A sum of squares for two coupled anharmonic coordinates

(a) A particle in two dimensions has H = −∇² + V with V = x⁴/4 + y⁴ + x²y (ħ²/2m = 1). E₀ is its lowest energy. Enclose E₀ between a sum of squares and a Gaussian.
(b) As in (a), with V = x⁴/4 + 2y⁴ + x²y.
(c) As in (a), with V = x⁴/4 + 4y⁴ + x²y.

Bounds are rounded outwards (lower ones down, upper ones up). Gaps and percentages come from the rounded numbers as printed.

(a) For any real vector field W, H = ΣAᵢ†Aᵢ + U with Aᵢ = ∂ᵢ + Wᵢ and U = V + div W − |W|². So E₀ ≥ min U.

W = (x/2, y/2) has div W = 1 and |W|² = x²/4 + y²/4, so
  U = x⁴/4 + y⁴ + x²y − x²/4 − y²/4 + 1
    = (1/4)(x² − y² − 3/2)² + (3/4)(y² − 2/3)² + (1/2)(xy + x)² + 5/48
and E₀ ≥ 5/48 > 0.10.

W = (x/3, 2y/3 + 1/3) has div W = 1 and |W|² = x²/9 + 4y²/9 + 4y/9 + 1/9, so
  U = x⁴/4 + y⁴ + x²y − x²/9 − 4y²/9 − 4y/9 + 8/9
    = (1/4)(x² − 2y²/5 + 6y/5 − 28/45)² + (24/25)(y² + y/8 − 109/216)² + (1/5)(xy + x)² + (1/40)(y + 1)² + 127/243
and E₀ ≥ 127/243 > 0.52.

W = (2x/5, 2x²/5 + 6y/5) has div W = 8/5 and |W|² = 4x⁴/25 + 24x²y/25 + 4x²/25 + 36y²/25, so
  U = 9x⁴/100 + y⁴ + x²y/25 − 4x²/25 − 36y²/25 + 8/5
    = (9/100)(x² + 2y/9 − 8/9)² + (y² − 73/100)² + (7/450)(y + 8/7)² + 68297/70000
and E₀ ≥ 68297/70000 > 0.97.

Upper bound. Let ψ² be Gaussian with variances (α, β) and mean (0, y₀), so that its kinetic energy is 1/(4α) + 1/(4β). Here ⟨V⟩ = 3α²/4 + y₀⁴ + 6y₀²β + 3β² + y₀α. With α = 3/5, β = 2/5 and y₀ = −1/5, E₀ ≤ (5/12 + 5/8) + (27/100 + 361/625 − 3/25) = 26539/15000 < 1.77.

So 0.97 ≤ E₀ ≤ 1.77, a gap of 42% of the zero-point energy (1.90). Numerically (uncertified) E₀ ≈ 1.645. On the same scale the lower bounds 0.10, 0.52 and 0.97 miss it by 81%, 59% and 36%, and the upper by 6.6%.

(b) W = (x/2, y/2) has div W = 1 and |W|² = x²/4 + y²/4, so
  U = x⁴/4 + 2y⁴ + x²y − x²/4 − y²/4 + 1
    = (1/4)(x² − 4y²/3 + 2y/3 − 5/6)² + (14/9)(y² + y/7 − 41/112)² + (2/3)(xy + x/2)² + (4/21)(y + 37/32)² + 93/256
and E₀ ≥ 93/256 > 0.36.

W = (x/2, y) has div W = 3/2 and |W|² = x²/4 + y², so
  U = x⁴/4 + 2y⁴ + x²y − x²/4 − y² + 3/2
    = (1/4)(x² − y² − 3/2)² + (7/4)(y² − 1/2)² + (1/2)(xy + x)² + 1/2
and E₀ ≥ 1/2 = 0.5.

W = (x/2, y + 1/4) has div W = 3/2 and |W|² = x²/4 + y² + y/2 + 1/16, so
  U = x⁴/4 + 2y⁴ + x²y − x²/4 − y² − y/2 + 23/16
    = (1/4)(x² − 4y²/3 + 2y/3 − 5/6)² + (14/9)(y² + y/7 − 31/56)² + (2/3)(xy + x/2)² + (1/42)(y + 1/2)² + 25/32
and E₀ ≥ 25/32 > 0.78.

W = (x/2, x²/3 + 3y/2) has div W = 2 and |W|² = x⁴/9 + x²y + x²/4 + 9y²/4, so
  U = 5x⁴/36 + 2y⁴ − x²/4 − 9y²/4 + 2
    = (5/36)(x² − 9/10)² + 2(y² − 9/16)² + 803/640
and E₀ ≥ 803/640 > 1.25.

Upper bound. Here ⟨V⟩ = 3α²/4 + 2y₀⁴ + 12y₀²β + 6β² + y₀α. With α = 1/2, β = 1/4 and y₀ = 0, E₀ ≤ (1/2 + 1) + (3/16 + 3/8) = 33/16 < 2.07.

So 1.25 ≤ E₀ ≤ 2.07, a gap of 39% of the zero-point energy (2.08). Numerically (uncertified) E₀ ≈ 1.951. On the same scale the lower bounds 0.36, 0.50, 0.78 and 1.25 miss it by 76%, 70%, 56% and 34%, and the upper by 5.7%.

(c) W = (x/2, y/2) has div W = 1 and |W|² = x²/4 + y²/4, so
  U = x⁴/4 + 4y⁴ + x²y − x²/4 − y²/4 + 1
    = (1/4)(x² − 2y² − 1)² + 3(y² − 5/24)² + (xy + x/2)² + 119/192
and E₀ ≥ 119/192 > 0.61.

W = (x/2, 3y/2) has div W = 2 and |W|² = x²/4 + 9y²/4, so
  U = x⁴/4 + 4y⁴ + x²y − x²/4 − 9y²/4 + 2
    = (1/4)(x² − 2y² − 1)² + 3(y² − 13/24)² + (xy + x/2)² + 167/192
and E₀ ≥ 167/192 > 0.86.

W = (x/3, 4y/3 + 1/6) has div W = 5/3 and |W|² = x²/9 + 16y²/9 + 4y/9 + 1/36, so
  U = x⁴/4 + 4y⁴ + x²y − x²/9 − 16y²/9 − 4y/9 + 59/36
    = (1/4)(x² − y²/3 + 4y/3 − 5/9)² + (143/36)(y² + 4y/143 − 128/429)² + (1/6)(xy + x)² + (15/286)(y − 2/27)² + 587/486
and E₀ ≥ 587/486 > 1.20.

W = (x/2, x²/3 + 3y/2) has div W = 2 and |W|² = x⁴/9 + x²y + x²/4 + 9y²/4, so
  U = 5x⁴/36 + 4y⁴ − x²/4 − 9y²/4 + 2
    = (5/36)(x² − 9/10)² + 4(y² − 9/32)² + 2011/1280
and E₀ ≥ 2011/1280 > 1.57.

Upper bound. Here ⟨V⟩ = 3α²/4 + 4y₀⁴ + 24y₀²β + 12β² + y₀α. With α = 3/5, β = 1/5 and y₀ = 0, E₀ ≤ (5/12 + 5/4) + (27/100 + 12/25) = 29/12 < 2.42.

So 1.57 ≤ E₀ ≤ 2.42, a gap of 36% of the zero-point energy (2.38). Numerically (uncertified) E₀ ≈ 2.317. On the same scale the lower bounds 0.61, 0.86, 1.20 and 1.57 miss it by 72%, 61%, 47% and 31%, and the upper by 4.3%.